Intermediate Hamiltonians for a Coulomb potential with an exponential core

In the continuum in three dimensions, H = −½∇² + V(r) in atomic units, with V(r) = −1/r + 0.5e^(−0.5r). Bound the lowest level E with ℓ = 2 and with ℓ = 3, by splitting off a solvable Coulomb Hamiltonian H₀ and projecting the rest on N functions. Errors, in brackets, are relative to the binding energy.

Bounds are rounded outwards (lower ones down, upper ones up), and the Sturmians' κ and Z in the safe direction. Errors come from the printed numbers.

Write H = H₀ + W with W > 0. By Cauchy–Schwarz, W ≥ Σ|i⟩(B⁻¹)ᵢⱼ⟨j| for any N functions, where Bᵢⱼ = ⟨i|1/W|j⟩. Bazley takes H₀'s lowest eigenstates, so the levels are bounded below by those of an N×N matrix, but capped at the first level of H₀ that is left out. Ritz's upper bound uses ⟨i|W|j⟩ in place of B⁻¹. Integrals and eigenvalues are enclosed in interval arithmetic, and errors are measured from the middle of a validated node count's interval. The tables give that matrix's lowest eigenvalue, the cap, and the resulting bounds.

For ℓ = 2, −0.0487284646 < E < −0.0487284645, and the next level is between −0.02831 and −0.02830. The base potential −1.05/r leaves W = 0.05/r + 0.5e^(−0.5r). H₀'s levels begin −49/800, −441/12800 and −0.02205, and its first two reduced radial functions are r³e^(−7r/20) and (1 − 7r/80)r³e^(−21r/80). In the first, ⟨1/W⟩ ≈ 131.15828, whose inverse 0.00762438 replaces ⟨W⟩ ≈ 0.0173251. For N = 2, with normalized functions, B ≈ [[131.1583, −85.57099], [−85.57099, 382.5746]] and B⁻¹ ≈ [[0.00892710, 0.00199674], [0.00199674, 0.00306048]].
N | matrix's lowest | cap | lower | Ritz | lower, next level
1 | −0.05363 | −441/12800 | −0.0537 (10%) | −0.0439 (9.9%) | −0.0345 (22%)
2 | −0.05251 | −0.02205 | −0.0526 (7.9%) | −0.0472 (3.1%) | −0.0313 (11%)
3 | −0.05206 | −49/3200 | −0.0521 (6.9%) | −0.0476 (2.3%) | −0.0309 (9.2%)
4 | −0.05183 | −9/800 | −0.0519 (6.5%) | −0.04784 (1.8%) | −0.0307 (8.5%)
6 | −0.05161 | −49/7200 | −0.0517 (6.1%) | −0.04798 (1.5%) | −0.0305 (7.8%)

The deeper base −2.8/r, tuned for N = 6, has the levels −98/225, −0.245 and −0.1568. In its lowest state, ⟨1/W⟩ ≈ 1.829449, whose inverse 0.546613 replaces ⟨W⟩ ≈ 0.654946. For N = 2, with normalized functions, B ≈ [[1.829449, −0.6728545], [−0.6728545, 3.993858]] and B⁻¹ ≈ [[0.582719, 0.0981721], [0.0981721, 0.266924]].
N | matrix's lowest | cap | lower | Ritz | lower, next level
1 | 0.1111 | −0.245 | −0.245 (403%) | 0.220 (551%) | −0.245 (766%)
2 | −0.03190 | −0.1568 | −0.157 (222%) | −0.0219 (55%) | −0.157 (455%)
3 | −0.047858 | −49/450 | −0.1089 (123%) | −0.0472 (3.1%) | −0.1089 (285%)
4 | −0.04872281 | −0.08 | −0.0800 (64%) | −0.048710 (0.038%) | −0.0800 (183%)
6 | −0.048729048 | −98/2025 | −0.04872905 (0.0012%) | −0.04872764 (0.0017%) | −0.0484 (71%)
The cap sets the lower bound on E at N = 1, 2, 3 and 4.

Bound Coulomb states are not complete, but the Sturmians Sₙ, which are r³ e^(−κr) times Laguerre polynomials orthonormal in the weight 1/r, are. With a base −Z/r, they make H₀ + ½κ² diagonal, with entries κ(n + 3) − Z for n = 0, 1, …. Projecting W on Sₙ/r then proves E ≥ −½κ² if that diagonal plus B⁻¹ is positive, and no omitted entry is negative. Any Z ≥ 1 keeps W positive, and Z is taken about as large as the omitted entries allow. The Ritz column uses its own κ, at which −½κ² is its result. For N = 1, κ = 0.31254 and Z = 1.25 give the entries −0.31238 and 0.00016, and B⁻¹ ≈ 0.312409 lifts the first to 0.000029. For N = 2, κ = 0.3122 and Z = 1.56 give the entries −0.6234, −0.3112 and 0.001. Then B ≈ [[1.5893959, −0.15446659], [−0.15446659, 1.5908120]], and the sum [[0.0117637, 0.0616739], [0.0616739, 0.323398]] has determinant 6.9×10⁻⁷.
N | κ | Z | lower | Sturmian Ritz | time
1 | 0.31254 | 1.25 | −0.04885 (0.25%) | −0.0474 (2.7%) | 90 ms
2 | 0.3122 | 1.56 | −0.0487345 (0.012%) | −0.04862 (0.22%) | 0.2 s
3 | 0.3121862 | 1.87 | −0.0487302 (0.0036%) | −0.0487219 (0.013%) | 0.4 s
4 | 0.3121841 | 2.1 | −0.04872946 (0.0020%) | −0.0487262 (0.0046%) | 0.6 s
6 | 0.31218117 | 2.8 | −0.048728542 (0.00016%) | −0.0487274 (0.0022%) | 1 s
From below, six Sturmians beat the best result with six bound states.

For ℓ = 3, −0.030444356 < E < −0.030444355, and the next level is between −0.019504 and −0.019503. With the base −1.05/r, H₀'s levels begin −441/12800, −0.02205 and −49/3200, and its first two reduced radial functions are r⁴e^(−21r/80) and (1 − 21r/400)r⁴e^(−21r/100). In the first, ⟨1/W⟩ ≈ 316.860, whose inverse 0.00315597 replaces ⟨W⟩ ≈ 0.00449433. For N = 2, with normalized functions, B ≈ [[316.8599, −117.1467], [−117.1467, 588.9833]] and B⁻¹ ≈ [[0.00340646, 0.000677533], [0.000677533, 0.00183260]].
N | matrix's lowest | cap | lower | Ritz | lower, next level
1 | −0.031297 | −0.02205 | −0.03130 (2.8%) | −0.02995 (1.6%) | −0.0221 (13%)
2 | −0.031089 | −49/3200 | −0.03109 (2.1%) | −0.03022 (0.74%) | −0.02018 (3.5%)
3 | −0.031013 | −9/800 | −0.03102 (1.9%) | −0.03028 (0.54%) | −0.02004 (2.8%)
4 | −0.030974 | −441/51200 | −0.03098 (1.8%) | −0.03030 (0.47%) | −0.01999 (2.5%)
6 | −0.030935 | −0.0055125 | −0.03094 (1.6%) | −0.03032 (0.41%) | −0.01994 (2.2%)

The deeper base −2.4/r, tuned for N = 6, has the levels −0.18, −0.1152 and −0.08. In its lowest state, ⟨1/W⟩ ≈ 5.04343, whose inverse 0.198278 replaces ⟨W⟩ ≈ 0.231755. For N = 2, with normalized functions, B ≈ [[5.04343, −1.68268], [−1.68268, 9.25511]] and B⁻¹ ≈ [[0.211082, 0.0383770], [0.0383770, 0.115026]].
N | matrix's lowest | cap | lower | Ritz | lower, next level
1 | 0.01828 | −0.1152 | −0.1152 (278%) | 0.0518 (270%) | −0.1152 (491%)
2 | −0.02598 | −0.08 | −0.0800 (163%) | −0.0234 (23%) | −0.0800 (310%)
3 | −0.030268 | −72/1225 | −0.0588 (93%) | −0.03012 (1.1%) | −0.0588 (201%)
4 | −0.030443697 | −0.045 | −0.0450 (48%) | −0.0304414 (0.0097%) | −0.0450 (131%)
6 | −0.0304444601 | −0.0288 | −0.03044447 (0.00038%) | −0.03044407 (0.00094%) | −0.0288 (48%)
The cap sets the lower bound on E at N = 1, 2, 3 and 4.

With Sturmians, the entries are κ(n + 4) − Z. For N = 1, κ = 0.24692 and Z = 1.23 give the entries −0.24232 and 0.0046, and B⁻¹ ≈ 0.2423229 lifts the first to 2.9×10⁻⁶. For N = 2, κ = 0.246782 and Z = 1.48 give the entries −0.492872, −0.24609 and 0.000692. Then B ≈ [[2.0267088, −0.067657008], [−0.067657008, 1.9869037]], and the sum [[0.00110031, 0.0168205], [0.0168205, 0.257778]] has determinant 7.1×10⁻⁷.
N | κ | Z | lower | Sturmian Ritz | time
1 | 0.24692 | 1.23 | −0.030485 (0.13%) | −0.03032 (0.41%) | 80 ms
2 | 0.246782 | 1.48 | −0.0304507 (0.021%) | −0.030405 (0.13%) | 0.2 s
3 | 0.2467609 | 1.72 | −0.0304455 (0.0038%) | −0.030433 (0.037%) | 0.4 s
4 | 0.24675706 | 1.97 | −0.03044453 (0.00057%) | −0.0304415 (0.0094%) | 0.5 s
From below, these Sturmians don't beat the best result with six bound states.